A quantum dot of twelve unit cubes in three layers

Layer 1:
· · · ·
A B · ·
· · · ·

Layer 2:
· C D ·
E F G H
I · · ·

Layer 3:
· · · ·
J · K L
· · · ·

Layers are stacked along z, with x to the right and y up the page. Bound the lowest eigenvalue λ of the continuum −∇² in the union of A to L, with ψ = 0 on its surface. How is the kinetic energy shared between the directions?

Bounds, including the ranges in percent, are rounded outwards (lower ones down, upper ones up). Gaps and those ranges come from the printed bounds.

Enlarging the dot lowers λ, so the enclosing 4×3×3 box gives λ ≥ π²(1/16 + 1/9 + 1/9) ≥ 2.810. The ball of the same volume 12, with a radius just under 1.4203, lies lower too (Faber–Krahn), so λ ≥ π²/1.4203² ≥ 4.892. Along a wall-to-wall chord of length ℓ, the kinetic energy is at least π²/ℓ² per unit probability. Summed over the axis-parallel chords through a point, 1/ℓ² is 1/16 + 1/9 + 1/4 = 61/144 in E; 1/16 + 1/4 + 1/4 = 9/16 in F and G; 1/16 + 1/4 + 1 = 21/16 in H; 1/9 + 1/4 + 1 = 49/36 in A; 1/4 + 1/4 + 1 = 3/2 in B, C, D, K and L; 1/9 + 1 + 1 = 19/9 in J; and no less in I. So λ ≥ 61π²/144 ≥ 4.180.

A plane section, which costs at least its own lowest level (certified separately), can replace two of the chords. Each cube then pays for its section and for the chord normal to it.

normal | sections and their lower bounds | a cheapest cube | λ ≥
x | AEIJ 8.10; BCF, DGK 9.58; HL 12.33 | E: 8.10 + π²/16 | 8.71
y | ABEFGHJKL 4.34; CD 12.33; I 19.73 | E: 4.34 + π²/4 | 6.80
z | CDEFGHI 4.46; AB, KL 12.33; J 19.73 | E: 4.46 + π²/9 | 5.55

The inscribed 2×1×2 box ABEF gives λ ≤ 3π²/2 ≤ 14.81. A better trial state mixes the normalized ground states of four boxes, each extended by zero: u₁ on ABEF (2×1×2, level 14.81), u₂ on CDFG (2×2×1, level 14.81), u₃ on GHKL (2×1×2, level 14.81) and u₄ on EI (1×2×1, level 22.21). Where they overlap, (∫uᵢuⱼ, ∫∇uᵢ·∇uⱼ) is (0.114, 0.283) for u₁u₂ and u₂u₃; (0.216, 1.61) for u₁u₄. These are rounded to the safe side, and ψ = 8u₁ + 10u₂ + 7u₃ + u₄ has ∫ψ² ≥ 251.656 and ∫|∇ψ|² ≤ 3287.4, so λ ≤ 13.07.

Hersch's method gives each shared face its own number p, and adds p∫ψ² over that face to the energy on one side and −p∫ψ² on the other, which changes nothing in total. Each cube then separates into intervals with these Robin coefficients at their ends (∞ at walls), and λ is at least the lowest cube's level. The table gives each interval's two coefficients and its ground state, with rounded constants and coordinates measured within the cube, and adds up the exact levels, each rounded down.

cube | x ends: ground state | y | z | level ≥
A | (∞, −0.8): sin(0.759x) | (∞, ∞): sin(πy) | (∞, −0.9): sin(0.542z) | 0.57 + 9.86 + 0.29 = 10.72
B | (0.8, ∞): sin(1.96(1−x)) | (∞, ∞): sin(πy) | (∞, −1.9): sinh(1.80z) | 3.83 + 9.86 − 3.24 = 10.45
C | (∞, 0.3): sin(1.74x) | (−1.7, ∞): sinh(1.55(1−y)) | (∞, ∞): sin(πz) | 3.03 − 2.42 + 9.86 = 10.47
D | (−0.3, ∞): sin(1.35(1−x)) | (−1.3, ∞): sinh(0.978(1−y)) | (∞, ∞): sin(πz) | 1.82 − 0.96 + 9.86 = 10.72
E | (∞, −0.2): sin(1.43x) | (3, ∞): sin(2.46(1−y)) | (0.9, 3): sin(1.60(1−z) + 0.49) | 2.05 + 6.03 + 2.54 = 10.62
F | (0.2, 0.2): cos(0.622x − 0.31) | (∞, 1.7): sin(2.22y) | (1.9, ∞): sin(2.27(1−z)) | 0.38 + 4.94 + 5.14 = 10.46
G | (−0.2, 1.7): sin(0.871(1−x) + 0.47) | (∞, 1.3): sin(2.12y) | (∞, 2): sin(2.29z) | 0.75 + 4.49 + 5.23 = 10.47
H | (−1.7, ∞): sinh(1.55(1−x)) | (∞, ∞): sin(πy) | (∞, 0.3): sin(1.74z) | −2.42 + 9.86 + 3.03 = 10.47
I | (∞, ∞): sin(πx) | (∞, −3): sinh(2.98y) | (∞, ∞): sin(πz) | 9.86 − 8.91 + 9.86 = 10.81
J | (∞, ∞): sin(πx) | (∞, ∞): sin(πy) | (−3, ∞): sinh(2.98(1−z)) | 9.86 + 9.86 − 8.91 = 10.81
K | (∞, 1.3): sin(2.12x) | (∞, ∞): sin(πy) | (−2, ∞): sinh(1.92(1−z)) | 4.49 + 9.86 − 3.67 = 10.68
L | (−1.3, ∞): sinh(0.978(1−x)) | (∞, ∞): sin(πy) | (−0.3, ∞): sin(1.35(1−z)) | −0.96 + 9.86 + 1.82 = 10.72

Hence λ ≥ 10.45, set by B, which beats the planes' 8.71. Subdividing tightens this. Each row below uses the optimal p on its grid for the lower bound, and Rayleigh–Ritz with piecewise triquadratic functions for the upper one. Graded parts grow as 1:3:5 from both ends.

parts per side | numbers p | functions | lower | upper | gap/upper | time
1 | 14 | 29 | 10.54 | 12.39 | 15% | 8 ms
2 equal | 200 | 459 | 11.12 | 12.16 | 8.6% | 30 ms
4 equal | 1952 | 4823 | 11.55 | 12.04 | 4.1% | 0.3 s
4 graded | 1952 | 4823 | 11.67 | 12.01 | 2.8% | 0.3 s
6 graded | 6984 | 17699 | 11.81 | 11.99 | 1.5% | 1.9 s

Let T be the ground state's kinetic energy along one axis. Multiplying that term by t is the same as dividing lengths along the axis by √t, and the new level is at most 11.99 + (t − 1)T.

axis | t | lower | upper | hence
x | 0.64 | 10.99 | 11.32 | T ≤ 2.78
x | 1.44 | 12.38 | 12.74 | T ≥ 0.886
y | 0.64 | 9.51 | 9.77 | T ≤ 6.89
y | 1.44 | 13.59 | 13.95 | T ≥ 3.63
z | 0.64 | 9.60 | 9.85 | T ≤ 6.64
z | 1.44 | 13.38 | 13.75 | T ≥ 3.15

With 11.81 ≤ λ ≤ 11.99, T is 7% to 24% of λ along x (the best trial state has 14.7%), 30% to 59% of λ along y (the best trial state has 44.0%) and 26% to 57% of λ along z (the best trial state has 41.3%).